BH₃⁷⁺ as an even chain: a lower bound from the local energy, built term by term

An electron moves around these fixed nuclei, with positions (x, y, z) in bohr:
  1: charge 5 at (0, 0, −0.017)
  2: charge 1 at (0, 0, 0.343)
  3: charge 1 at (0, 0, 0.703)
  4: charge 1 at (0, 0, 1.063)
E is the ground-state energy. In atomic units, without the constant repulsion between the nuclei, H = −∇²/2 + V, where V is the sum over the nuclei of −(charge)/(distance from the nucleus). Write Δ for ∇².
A variational calculation with many Gaussians gives E ≈ −17.596 (computed). The task is to prove a lower bound without a basis set.

Terms that are alike share a coefficient, and are written as sums:
  Σ is over all the nuclei
  Σ_A is over nucleus 1
  Σ_B is over nucleus 2
  Σ_C is over nucleus 3
  Σ_D is over nucleus 4
  Σ_K is over the pair (1, 2), 0.36 apart
  Σ_L is over the pair (2, 3), 0.36 apart
  Σ_M is over the pair (3, 4), 0.36 apart
Inside a sum, a is the electron's distance from the first nucleus and b from the second. So |∇a| = 1 and Δa = 2/a, and c = ∇a·∇b is the cosine of the angle between the directions to the two nuclei. Also r² = x² + y² + z².

The local energy of φ = exp(−S) is
  W = Hφ/φ = V + ΔS/2 − |∇S|²/2.
For any state ψ, integration by parts gives ⟨ψ|H − W|ψ⟩ = ∫|∇ψ − ψ∇φ/φ|²/2 ≥ 0, so E ≥ inf W (Barta's inequality). Here S must be finite inside the region. It may have cusps, but no kink across a surface, which would add a delta function to W. W is concave in the coefficients of S, so optimizing them is a convex problem with one constraint for each configuration, and only a few constraints are active. Adding a multiple of f to S changes W at the rate Δf/2 − ∇S·∇f. It can raise the best bound by at most its coefficient times the sum of these rates, weighted by the active constraints' Lagrange multipliers. Limits are for ε → 0⁺. Where W diverges, the constraint is that its leading coefficient is not negative, and the rates are those of that coefficient. The rates use the printed coefficients. Multipliers and optimized values are only computed. The multipliers add up to 1, apart from those where W diverges, and negligible ones are left out. “Proved” means that W ≥ the bound was verified for all configurations by interval arithmetic on boxes, with 1/r as a coordinate far away, and with each pole bounded through its coefficient. Proved bounds are rounded down, and the gaps and their percentages come from the bounds and E as printed.

Start with S = α Σ_A(a) + β Σ_B(a) + γ Σ_C(a) + δ Σ_D(a), a product of orbitals on all the nuclei. W's poles at the nuclei must not be negative, so α ≥ 5, β ≥ 1, γ ≥ 1 and δ ≥ 1. But far away all the ∇a are parallel, so |∇S|² tends to at least 64, and the best bound is only −32. S needs each cusp only near its own nucleus.

Each new term comes from a scan of simple ones, with additive constants sized from the variational calculation. Every candidate in turn is added, with all the coefficients roughly optimized, and one is picked by how close its bound comes to the computed E, with a penalty for a long formula. The other candidates shown are sampled afterwards, favouring those that gain, but leaving out any that beat it or nearly tie. Pairs of the candidates shown are tried too, though some may be skipped. A pair is kept only if it looks clearly better than those tried that include the term picked and have no tiny coefficient. The search also tries dropping a term that it added earlier, or changing any additive constant in it. These tries are reported only when they are adopted.

Round 1. About 340 candidates are tried for a term ηf, including these:
  f = ln(Σ(1/(0.1 + a²))), for which, with m for the sum, ∇m = Σ((−2a/(0.1 + a²)²)∇a), Δm = Σ(8a²/(0.1 + a²)³ − 6/(0.1 + a²)²) and Δf = Δm/m − |∇m|²/m².
  f = Σ_B(ln(0.3 + a)), Δf = Σ_B(2/(a(0.3 + a)) − 1/(0.3 + a)²).
  f = ln(Σ(exp(−2.5a))), for which, with m for the sum, ∇m = Σ((−2.5 exp(−2.5a))∇a), Δm = Σ((6.25 − 5/a) exp(−2.5a)) and Δf = Δm/m − |∇m|²/m².
  f = z²/(0.2 + r²), Δf = 2/(0.2 + r²) − 14z²/(0.2 + r²)² + 8r²z²/(0.2 + r²)³.
  f = ln(Σ(1/(0.3 + a²))), for which, with m for the sum, ∇m = Σ((−2a/(0.3 + a²)²)∇a), Δm = Σ(8a²/(0.3 + a²)³ − 6/(0.3 + a²)²) and Δf = Δm/m − |∇m|²/m².
  f = ln(5 Σ_A(exp(−4a)) + Σ_B(exp(−4a)) + Σ_C(exp(−4a)) + Σ_D(exp(−4a))).
With all the coefficients optimized again:
  f | best η | bound
  ln(Σ(1/(0.1 + a²))) | no gain (meaning under about 1% of what is left to gain)
  Σ_B(ln(0.3 + a)) | 1.9 | −19.22
  ln(Σ(exp(−2.5a))) | −1.0 | −18.36
  z²/(0.2 + r²) | no gain
  ln(Σ(1/(0.3 + a²))) | no gain
  ln(5 Σ_A(exp(−4a)) + Σ_B(exp(−4a)) + Σ_C(exp(−4a)) + Σ_D(exp(−4a))) | −0.60 | −17.95
Keep ln(5 Σ_A(exp(−4a)) + Σ_B(exp(−4a)) + Σ_C(exp(−4a)) + Σ_D(exp(−4a))), so that S = α Σ_A(a) + β Σ_B(a) + γ Σ_C(a) + δ Σ_D(a) + η ln(5 Σ_A(exp(−4a)) + Σ_B(exp(−4a)) + Σ_C(exp(−4a)) + Σ_D(exp(−4a))).
With η = −0.6, δ = −0.3, γ = 0.57, β = 0.04 and α = 2.82, E ≥ −17.97 is proved, which leaves a gap of 0.37 to the computed E.
At the optimum, the active constraints are:
  (1) (0.245, 0, 0.16), 0.30 from nucleus 1: multiplier 0.7
  (2) (0, 0, −0.13), 0.11 from nucleus 1: multiplier 0.3
  (3) (ε, 0, 0.343), on nucleus 2: εW → β − 1.61η − 1 (to three digits), multiplier 0.27

Round 2. About 330 candidates are tried for a term ζf, including these:
  f = Σ_K(ab/(a + b)), Δf = Σ_K(2a/(b(a + b)) + 2b/(a(a + b)) + 2c/(a + b) − 2a(2 + c)/(a + b)² − 2b(2 + c)/(a + b)² + 4ab(1 + c)/(a + b)³).
  f = Σ_K(ln(0.2 + ab)), Δf = Σ_K(2a/(b(0.2 + ab)) + 2b/(a(0.2 + ab)) + 2c/(0.2 + ab) − a²/(0.2 + ab)² − b²/(0.2 + ab)² − 2abc/(0.2 + ab)²).
  f = ln(Σ_A(exp(−10a)) + Σ_B(exp(−10a)) + Σ_C(exp(−10a)) + 30 Σ_D(exp(−10a))).
  f = Σ_K(b/(1 + a)), Δf = Σ_K(2/(b(1 + a)) − 2b/(a(1 + a)²) − 2c/(1 + a)² + 2b/(1 + a)³).
  f = ln(Σ(1/(0.1 + a)⁴)), for which, with m for the sum, ∇m = Σ((−4/(0.1 + a)⁵)∇a), Δm = Σ(20/(0.1 + a)⁶ − 8/(a(0.1 + a)⁵)) and Δf = Δm/m − |∇m|²/m².
With all the coefficients optimized again:
  f | rates at (1), (2), (3) | weighted sum | best ζ | bound
  Σ_K(ab/(a + b)) | −0.69, 1.4, 1.0 | 0.21 | 0.12 | −17.93
  Σ_K(ln(0.2 + ab)) | −0.82, 5.9, 1.8 | 1.7 | 0.12 | −17.80
  ln(Σ_A(exp(−10a)) + Σ_B(exp(−10a)) + Σ_C(exp(−10a)) + 30 Σ_D(exp(−10a))) | 20.5, −31.3, −9.28 | 2.5 | 0.0043 | −17.94
  Σ_K(b/(1 + a)) | 1.0, −4.8, 0.74 | −0.54 | −0.57 | −17.70
  ln(Σ(1/(0.1 + a)⁴)) | 31, −16, −40 | 6.1 | 0.0033 | −17.93
Keep Σ_K(b/(1 + a)), so that S = α Σ_A(a) + β Σ_B(a) + γ Σ_C(a) + δ Σ_D(a) + η ln(5 Σ_A(exp(−4a)) + Σ_B(exp(−4a)) + Σ_C(exp(−4a)) + Σ_D(exp(−4a))) + ζ Σ_K(b/(1 + a)).
With ζ = −0.57, η = −0.474, δ = −0.02, γ = 0.13, β = 0.731 and α = 3.054, E ≥ −17.708 is proved, which leaves a gap of 0.11.
At the optimum, the active constraints are:
  (1) (0, 0, −0.18), 0.16 from nucleus 1: multiplier 0.37
  (2) (0.092, 0, 0.094), 0.14 from nucleus 1: multiplier 0.31
  (3) (0.41, 0, 0.3), 0.41 from nucleus 2: multiplier 0.29
  (4) (0, 0, 0.45), 0.11 from nucleus 2: multiplier 0.02
  (5) (0, 0, 0.81), 0.11 from nucleus 3: multiplier 0.01

Round 3. About 320 candidates are tried for a term κf, including these:
  f = z/√(0.2 + r²), Δf = 3r²z/((0.2 + r²)²√(0.2 + r²)) − 5z/((0.2 + r²)√(0.2 + r²)).
  f = ln(Σ(1/(0.1 + a²))).
  f = ln(Σ(1/(0.5 + a)²)), for which, with m for the sum, ∇m = Σ((−2/(0.5 + a)³)∇a), Δm = Σ(6/(0.5 + a)⁴ − 4/(a(0.5 + a)³)) and Δf = Δm/m − |∇m|²/m².
  f = ln(Σ(1/(0.1 + a)²)), for which, with m for the sum, ∇m = Σ((−2/(0.1 + a)³)∇a), Δm = Σ(6/(0.1 + a)⁴ − 4/(a(0.1 + a)³)) and Δf = Δm/m − |∇m|²/m².
With all the coefficients optimized again:
  f | rates at (1), (2), (3), (4), (5) | weighted sum | best κ | bound
  z/√(0.2 + r²) | 13.5, −8.36, −2.62, −6.44, −2.54 | 1.5 | 0.031 | −17.677
  ln(Σ(1/(0.1 + a²))) | −0.17, −11, 6.3, −13, −11 | −2.0 | −0.021 | −17.674
  ln(Σ(1/(0.5 + a)²)) | 3.7, −5.0, 4.2, −8.3, −7.0 | 0.80 | 0.034 | −17.691
  ln(Σ(1/(0.1 + a)²)) | 12, 6.2, 9.5, −3.5, −2.6 | 9.0 | 0.0029 | −17.682
Keep ln(Σ(1/(0.1 + a²))), so that S = α Σ_A(a) + β Σ_B(a) + γ Σ_C(a) + δ Σ_D(a) + η ln(5 Σ_A(exp(−4a)) + Σ_B(exp(−4a)) + Σ_C(exp(−4a)) + Σ_D(exp(−4a))) + ζ Σ_K(b/(1 + a)) + κ ln(Σ(1/(0.1 + a²))).
With κ = −0.02, ζ = −0.55, η = −0.46, δ = −0.05, γ = 0.18, β = 0.677 and α = 3.073, E ≥ −17.677 is proved, which leaves a gap of 0.081.
At the optimum, the active constraints are:
  (1) (0.38, 0, 0.24), 0.39 from nucleus 2: multiplier 0.39
  (2) (0, 0, −0.26), 0.24 from nucleus 1: multiplier 0.29
  (3) (0.07, 0, 0.09), 0.13 from nucleus 1: multiplier 0.25
  (4) (0, 0, −0.06), 0.043 from nucleus 1: multiplier 0.04
  (5) (0, 0, 0.42), 0.077 from nucleus 2: multiplier 0.03

Round 4. About 320 candidates are tried for a term νf, including these:
  f = ln(Σ_A(exp(−6a)) + Σ_B(exp(−6a)) + Σ_C(exp(−6a)) + 2 Σ_D(exp(−6a))).
  f = ln(Σ(1/(1 + a))), for which, with m for the sum, ∇m = Σ((−1/(1 + a)²)∇a), Δm = Σ(2/(1 + a)³ − 2/(a(1 + a)²)) and Δf = Δm/m − |∇m|²/m².
  f = Σ_K(ln(a + b)), Δf = Σ_K(2/(a(a + b)) + 2/(b(a + b)) − 2(1 + c)/(a + b)²).
  f = ln(Σ_A(exp(−6a)) + Σ_B(exp(−6a)) + 30 Σ_C(exp(−6a)) + Σ_D(exp(−6a))).
  f = z²/(0.2 + r²).
With all the coefficients optimized again:
  f | rates at (1), (2), (3), (4), (5) | weighted sum | best ν | bound
  ln(Σ_A(exp(−6a)) + Σ_B(exp(−6a)) + Σ_C(exp(−6a)) + 2 Σ_D(exp(−6a))) | 14, 10, −13, −92, −32 | 0.47 | 0.0070 | −17.673
  ln(Σ(1/(1 + a))) | 0.90, 2.1, −2.9, −4.3, −3.9 | −0.054 | no gain
  Σ_K(ln(a + b)) | −7.1, −9.1, 23, 23, 5.2 | 1.4 | 0.0023 | −17.673
  ln(Σ_A(exp(−6a)) + Σ_B(exp(−6a)) + 30 Σ_C(exp(−6a)) + Σ_D(exp(−6a))) | 2.3, 15, −13, −63, −40 | −1.7 | −0.0019 | −17.672
  z²/(0.2 + r²) | −0.18, −10, 0.76, 1.2, −8.9 | −3.0 | −0.0054 | −17.665
Keep z²/(0.2 + r²), so that S = α Σ_A(a) + β Σ_B(a) + γ Σ_C(a) + δ Σ_D(a) + η ln(5 Σ_A(exp(−4a)) + Σ_B(exp(−4a)) + Σ_C(exp(−4a)) + Σ_D(exp(−4a))) + ζ Σ_K(b/(1 + a)) + κ ln(Σ(1/(0.1 + a²))) + νz²/(0.2 + r²).
With ν = −0.005, κ = −0.02, ζ = −0.58, η = −0.454, δ = 0, γ = 0.12, β = 0.722 and α = 3.088, E ≥ −17.668 is proved, which leaves a gap of 0.072.
At the optimum, the active constraints are:
  (1) (0.21, 0, 0.02), 0.21 from nucleus 1: multiplier 0.34
  (2) (0.43, 0, 0.24), 0.44 from nucleus 2: multiplier 0.22
  (3) (0.085, 0, 0.021), 0.093 from nucleus 1: multiplier 0.21
  (4) (0, 0, −0.27), 0.25 from nucleus 1: multiplier 0.19
  (5) (0, 0, 0.41), 0.067 from nucleus 2: multiplier 0.04

Round 5. About 300 candidates are tried for a term τf, including these:
  f = z²/√(0.05 + r²), Δf = −7z²/((0.05 + r²)√(0.05 + r²)) + 3r²z²/((0.05 + r²)²√(0.05 + r²)) + 2/√(0.05 + r²).
  f = Σ_M(a/(a + b)), Δf = Σ_M(2/(a(a + b)) − 2(2 + c)/(a + b)² − 2a/(b(a + b)²) + 4a(1 + c)/(a + b)³).
  f = Σ_L(ln(a² + b²)), Δf = Σ_L(12/(a² + b²) − 4a²/(a² + b²)² − 4b²/(a² + b²)² − 8abc/(a² + b²)²).
  f = ln(30 Σ_A(exp(−4a)) + Σ_B(exp(−4a)) + Σ_C(exp(−4a)) + Σ_D(exp(−4a))).
  f = Σ_L(1/(a² + b²)), Δf = Σ_L(−12/(a² + b²)² + 8a²/(a² + b²)³ + 8b²/(a² + b²)³ + 16abc/(a² + b²)³).
  f = Σ_K((a − b)⁴), Δf = Σ_K(8(a − b)³/a − 8(a − b)³/b + 24(1 − c)(a − b)²).
  f = Σ_M((a − b)⁴), Δf = Σ_M(8(a − b)³/a − 8(a − b)³/b + 24(1 − c)(a − b)²).
The rates are left out, because not all their weighted sums are reliable.
With all the coefficients optimized again:
  f | best τ | bound
  z²/√(0.05 + r²) | 0.014 | −17.663
  Σ_M(a/(a + b)) | no gain
  Σ_L(ln(a² + b²)) | no gain
  ln(30 Σ_A(exp(−4a)) + Σ_B(exp(−4a)) + Σ_C(exp(−4a)) + Σ_D(exp(−4a))) | −0.50 | −17.643
  Σ_L(1/(a² + b²)) | −0.00016 | −17.662
  Σ_K((a − b)⁴) | no gain
  Σ_M((a − b)⁴) | −0.21 | −17.664
Keep ln(30 Σ_A(exp(−4a)) + Σ_B(exp(−4a)) + Σ_C(exp(−4a)) + Σ_D(exp(−4a))), so that S = α Σ_A(a) + β Σ_B(a) + γ Σ_C(a) + δ Σ_D(a) + η ln(5 Σ_A(exp(−4a)) + Σ_B(exp(−4a)) + Σ_C(exp(−4a)) + Σ_D(exp(−4a))) + ζ Σ_K(b/(1 + a)) + κ ln(Σ(1/(0.1 + a²))) + νz²/(0.2 + r²) + τ ln(30 Σ_A(exp(−4a)) + Σ_B(exp(−4a)) + Σ_C(exp(−4a)) + Σ_D(exp(−4a))).
With τ = −0.5, ν = −0.013, κ = −0.02, ζ = −0.64, η = −0.29, δ = 0.076, γ = 0.059, β = 0.7803 and α = 1.707, E ≥ −17.646 is proved, which leaves a gap of 0.050.
At the optimum, the active constraints are:
  (1) (0.22, 0, −0.12), 0.24 from nucleus 1: multiplier 0.5
  (2) (0.37, 0, 0.33), 0.37 from nucleus 2: multiplier 0.23
  (3) (0.069, 0, −0.003), 0.070 from nucleus 1: multiplier 0.13
  (4) (0, 0, 0.15), 0.17 from nucleus 1: multiplier 0.11
  (5) (0, 0, 0.44), 0.097 from nucleus 2: multiplier 0.03

Round 6. About 270 candidates are tried for a term ξf, including these:
  f = Σ_K((a − b)²), Δf = Σ_K(12 − 4a/b − 4b/a − 4c).
  f = Σ_L(ln(0.2 + (a − b)²)), Δf = Σ_L(4(a − b)/(a(0.2 + (a − b)²)) − 4(a − b)/(b(0.2 + (a − b)²)) + 4(1 − c)/(0.2 + (a − b)²) + 8(a − b)²(c − 1)/(0.2 + (a − b)²)²).
  f = z²/(0.05 + r²), Δf = 2/(0.05 + r²) − 14z²/(0.05 + r²)² + 8r²z²/(0.05 + r²)³.
  f = Σ_L(1/(0.2 + ab)), Δf = Σ_L(−2a/(b(0.2 + ab)²) − 2b/(a(0.2 + ab)²) − 2c/(0.2 + ab)² + 2a²/(0.2 + ab)³ + 2b²/(0.2 + ab)³ + 4abc/(0.2 + ab)³).
  f = z/(0.2 + r²)², Δf = 24r²z/(0.2 + r²)⁴ − 20z/(0.2 + r²)³.
  f = Σ_L(1/(a + b)), Δf = Σ_L(−2/(a(a + b)²) − 2/(b(a + b)²) + 4(1 + c)/(a + b)³).
One more from the sample is left out, because its weighted sum of rates is unreliable.
With all the coefficients optimized again:
  f | rates at (1), (2), (3), (4), (5) | weighted sum | best ξ | bound
  Σ_K((a − b)²) | −0.173, 0.179, −1.87, 4.37, −5.85 | 0.017 | no gain
  Σ_L(ln(0.2 + (a − b)²)) | −0.26, 5.0, −2.0, −7.4, 16 | 0.43 | 0.041 | −17.629
  z²/(0.05 + r²) | 0.969, −1.06, 18.3, −22.2, −11.5 | −0.17 | no gain
  Σ_L(1/(0.2 + ab)) | 13, 9.4, −3.5, −57, −25 | 1.2 | 0.0087 | −17.639
  z/(0.2 + r²)² | 49, 10, −9.8, −170, −2.9 | 6.7 | 0.00091 | −17.640
  Σ_L(1/(a + b)) | 4.2, 5.5, −0.089, −17, −110 | −1.8 | −0.0065 | −17.635
Keep Σ_L(ln(0.2 + (a − b)²)), so that S = α Σ_A(a) + β Σ_B(a) + γ Σ_C(a) + δ Σ_D(a) + η ln(5 Σ_A(exp(−4a)) + Σ_B(exp(−4a)) + Σ_C(exp(−4a)) + Σ_D(exp(−4a))) + ζ Σ_K(b/(1 + a)) + κ ln(Σ(1/(0.1 + a²))) + νz²/(0.2 + r²) + τ ln(30 Σ_A(exp(−4a)) + Σ_B(exp(−4a)) + Σ_C(exp(−4a)) + Σ_D(exp(−4a))) + ξ Σ_L(ln(0.2 + (a − b)²)).
With ξ = 0.04, τ = −0.4, ν = −0.012, κ = −0.024, ζ = −0.62, η = −0.31, δ = 0.14, γ = −0.1166, β = 0.8624 and α = 2.031, E ≥ −17.631 is proved, which leaves a gap of 0.035.

In all, S = 2.031 Σ_A(a) + 0.8624 Σ_B(a) − 0.1166 Σ_C(a) + 0.14 Σ_D(a) − 0.31 ln(5 Σ_A(exp(−4a)) + Σ_B(exp(−4a)) + Σ_C(exp(−4a)) + Σ_D(exp(−4a))) − 0.62 Σ_K(b/(1 + a)) − 0.024 ln(Σ(1/(0.1 + a²))) − 0.012z²/(0.2 + r²) − 0.4 ln(30 Σ_A(exp(−4a)) + Σ_B(exp(−4a)) + Σ_C(exp(−4a)) + Σ_D(exp(−4a))) + 0.04 Σ_L(ln(0.2 + (a − b)²))
gives E ≥ −17.631. The gap is 0.20% of the binding energy, −E.